Exact dimer ground states of a spin-(½, ½, 1) chain with one dimer and a lone spin per cell

Each cell n ∈ ℤ has spins aₙ, bₙ and cₙ of lengths ½, ½ and 1 (ħ = 1), in that order. With Tₙ = aₙ + bₙ,

H = D + λV, D = Σₙ 0.5 Tₙ², V = Σₙ [cₙ·Tₙ₊₁ − cₙ·Tₙ].

Singlets on these dimers have energy 0. Bracket the range −λ₋ ≤ λ ≤ λ₊ in which no state is lower.

Bounds are rounded outwards (lower ones down, upper ones up), but values after ≈ are rounded to the nearest. Percentages come from the printed bounds.

If C is a spin, or a sum of spins, outside a dimer of total spin T, and has length at most ℓ, then −r T²/2 ≤ C·T ≤ ℓ T²/2, with r = 1 for ℓ = ½ and ℓ + 1 otherwise, the triplet being the worst case. H ≥ 0 as long as each dimer's term in D pays for its terms in λV.

For λ > 0, the terms of V, grouped by dimer, obey cₙ₋₁·Tₙ − cₙ·Tₙ ≥ −(2 + 1) Tₙ²/2, so λ₊ ≥ 1/3. H is also the sum of the translates of

0.5 T₂² + λ[c₁·T₂ − c₂·T₂],

which on c₁…c₂ first turns negative at |λ| = 0.37796 for total spin 1 and 0.5774 for 2 (and no sooner for any other), so λ₊ ≥ 0.377.

Any state with ⟨λV⟩ < 0 wins once |λ| > ⟨D⟩/|⟨V⟩|. Trial states that gained little or nothing are left out. As a product state that repeats every two cells, couple a₂ with b₂ to a singlet, so that ⟨a₂·b₂⟩ = −3/4; couple c₂ with a₃ to total spin ½, pointing up, so that ⟨c₂·a₃⟩ = −1, ⟨cᶻ₂⟩ = 2/3 and ⟨aᶻ₃⟩ = −1/6; point b₁, c₁ down. Per cell this has ⟨D⟩ = 5/12 and ⟨V⟩ = −1, so λ₊ ≤ 5/12 ≈ 0.4167. The best state of a finite run, with singlets and unpolarized lone spins elsewhere, gives λ₊ ≤ 0.3780 on c₁…c₂ (total spin 1). Sharing each term among its copies in a cluster, equally or optimally, gives these lower bounds on λ₊:

best cluster tried of each length | equal shares | optimized | short of 0.378 by | time
c₁…c₂ | 0.3779 | 0.3779 | 0.026% | 0.02 s

So 0.3779 ≤ λ₊ ≤ 0.378. The lower bound comes from the row c₁…c₂, and the upper from the finite run c₁…c₂, by separate certificates that are not printed.

For λ < 0, the terms of −V, grouped by dimer, obey cₙ·Tₙ − cₙ₋₁·Tₙ ≥ −(2 + 1) Tₙ²/2, so λ₋ ≥ 1/3. H is also the sum of the translates of

0.5 T₂² + λ[c₁·T₂ − c₂·T₂],

which on c₁…c₂ first turns negative at |λ| = 0.37796 for total spin 1 and 0.5774 for 2 (and no sooner for any other), so λ₋ ≥ 0.377.

As a product state that repeats every two cells, couple a₁ with b₁ to a singlet, so that ⟨a₁·b₁⟩ = −3/4; couple c₂ with b₂ to total spin ½, pointing down, so that ⟨b₂·c₂⟩ = −1, ⟨cᶻ₂⟩ = −2/3 and ⟨bᶻ₂⟩ = 1/6; point c₁, a₂ up. Per cell this has ⟨D⟩ = 5/12 and ⟨V⟩ = 1, so λ₋ ≤ 5/12 ≈ 0.4167. Finite runs give λ₋ ≤ 0.3780 on c₁…c₂ (total spin 1). Clusters give these lower bounds on λ₋:

best cluster tried of each length | equal shares | optimized | short of 0.378 by | time
c₁…c₂ | 0.3779 | 0.3779 | 0.026% | 0.02 s

So 0.3779 ≤ λ₋ ≤ 0.378. The lower bound comes from the row c₁…c₂, and the upper from the finite run c₁…c₂, by separate certificates that are not printed.